A particle in a polyiamond of 27 triangles

·· ·· ·· ·· ·· ▼A ▲B ·· ▲C ··
·· ▲D ·· ▲E ▼F ▲G ▼H ▲I ▼J ▲K
▲L ▼M ▲N ▼O ▲P ▼Q ▲R ▼S ·· ··
▼T ·· ·· ▲U ▼V ▲W ▼X ▲Y ▼Z ··
·· ·· ·· ·· ·· ·· ·· ▼a ·· ··

These equilateral triangles of side 1 are joined along their common edges. Bound the lowest eigenvalue λ₁ of the continuum −∇² with hard walls. How much must be known about the higher levels?

Bounds are rounded outwards (lower ones down, upper ones up), and the tabulated levels μ are rounded down and Ritz values up. Gaps come from the printed bounds.

The area is 27√3/4, so Faber–Krahn gives λ₁ ≥ 1.554. Along the three lattice directions, chord lengths ℓ are at most (4, 4, 4) in G, Q and R; (4, 4, 3) in H, I, P, S and X; (4, 3, 3) in V and W. Each chord costs at least π²/ℓ², |∇ψ|² is 2/3 of the three squared derivatives' sum, and no triangle, listed or not, has a smaller Σ1/ℓ² than the first, so λ₁ ≥ (2π²/3)(1/16 + 1/16 + 1/16) ≥ 1.233.

Crouzeix–Raviart functions are linear on each triangle and match only at edge midpoints. Their lowest level μ obeys μu = 16u − 4s, where s sums u over the other edges of an edge's two triangles. By Collatz–Wielandt, the largest s/u for any positive u on the 29 inner edges bounds μ from below:

edge | u | s | s/u ≤
AB | 11 | 37 | 3.364
BH | 37 | 11 + 64 + 52 = 127 | 3.433
CJ | 15 | 36 + 15 = 51 | 3.400
DM | 7 | 7 + 14 = 21 | 3.000
EF | 25 | 35 + 49 = 84 | 3.360
EO | 35 | 25 + 32 + 61 = 118 | 3.372
FG | 49 | 25 + 64 + 80 = 169 | 3.449
GH | 64 | 37 + 49 + 80 + 52 = 218 | 3.407
GQ | 80 | 49 + 64 + 82 + 81 = 276 | 3.450
HI | 52 | 37 + 64 + 36 + 42 = 179 | 3.443
IJ | 36 | 15 + 52 + 42 + 15 = 124 | 3.445
IS | 42 | 52 + 36 + 54 = 142 | 3.381
JK | 15 | 15 + 36 = 51 | 3.400
LM | 7 | 7 + 3 + 14 = 24 | 3.429
LT | 3 | 7 | 2.334
MN | 14 | 7 + 7 + 32 = 46 | 3.286
NO | 32 | 35 + 14 + 61 = 110 | 3.438
OP | 61 | 35 + 32 + 82 + 61 = 210 | 3.443
PQ | 82 | 80 + 61 + 61 + 81 = 283 | 3.452
PV | 61 | 61 + 82 + 29 + 38 = 210 | 3.443
QR | 81 | 80 + 82 + 54 + 63 = 279 | 3.445
RS | 54 | 42 + 81 + 63 = 186 | 3.445
RX | 63 | 81 + 54 + 41 + 40 = 216 | 3.429
UV | 29 | 61 + 38 = 99 | 3.414
VW | 38 | 61 + 29 + 41 = 131 | 3.448
WX | 41 | 63 + 38 + 40 = 141 | 3.440
XY | 40 | 63 + 41 + 17 + 17 = 138 | 3.450
YZ | 17 | 40 + 17 = 57 | 3.353
Ya | 17 | 40 + 17 = 57 | 3.353

So μ ≥ 16 − 4×283/82 = 90/41, from PQ. Liu's bound 1/λ₁ ≤ 1/μ + (0.1893h)² allows for what such functions miss on triangles of side h. With h = 1 it gives λ₁ ≥ 2.035. From above, take a continuous piecewise linear ψ with these values on the lattice with h = 1/2, where dots lie on the wall:

                     ·   ·   ·       ·
                       ·   1   ·   ·   ·
         ·       ·   ·   ·   5   ·   1   ·
       ·   ·   ·   7  11  12   9   4   1   ·
     ·   0   ·   8  15  19  16   8   ·   ·   ·
   ·   0   1   4  12  19  19  11   ·
 ·   0   ·   ·   ·  12  16  12   ·   ·   ·
   ·   ·       ·   4   8   8   5   1   ·
     ·       ·   ·   ·   ·   ·   1   ·
                               ·   ·
                                 ·

With Σψ² = 3128 and Σψψ′ = 7672 over neighbouring pairs, λ₁ ≤ 32(9384 − 7672)/(9384 + 7672) ≤ 3.213. On finer meshes, the same two methods give:

h | edges | μ | lower | upper | gap/upper | time
1/2 | 139 | 2.595 | 2.536 | 3.206 | 21% | 10 ms
1/4 | 602 | 2.7398 | 2.723 | 2.972 | 8.4% | 30 ms
1/8 | 2500 | 2.7997 | 2.795 | 2.893 | 3.4% | 60 ms
1/16 | 10184 | 2.8247 | 2.823 | 2.863 | 1.4% | 0.5 s (also bounding λ₂ to λ₅)

The finest mesh also proves λ₂ ≥ ρ = 6.19. For a normalized trial state u of energy Λ < ρ and a field σ with div σ = −Λu, let η² = ∫|σ − ∇u|². Lehmann–Goerisch gives 1/λ₁ ≤ 1/Λ + ρη²/(Λ²(ρ − Λ)).

degree | triangles | η² | lower | upper Λ | gap/upper | time
2 | 108 | 0.073 | 2.76 | 2.90 | 4.8% | 10 ms
4 | 108 | 0.019 | 2.819 | 2.8548 | 1.3% | 20 ms
2 | 268, graded | 0.010 | 2.833 | 2.852 | 0.67% | 20 ms
4 | 428, graded | 9.0×10⁻⁵ | 2.84293 | 2.84310 | 0.0060% | 70 ms

Keep degree 4 without grading, whose lowest Ritz values are 2.855, 6.285, 7.052 and 10.26. With n states, ρ must bound level n + 1 and exceed the n-th of these.

n | source of ρ | ρ | λ₁ ≥ | gap/2.855
1 | two equal discs (Krahn–Szegő) | 3.10 | 2.63 | 7.9%
1 | h = 1/2 | 5.22 | 2.813 | 1.5%
1 | h = 1/4 | 5.87 | 2.818 | 1.3%
1 | h = 1/16 | 6.19 | 2.819 | 1.3%
2 | h = 1/16 | 6.98 | 2.822 | 1.2%
4 | h = 1/16 | 10.5 | 2.828 | 0.95%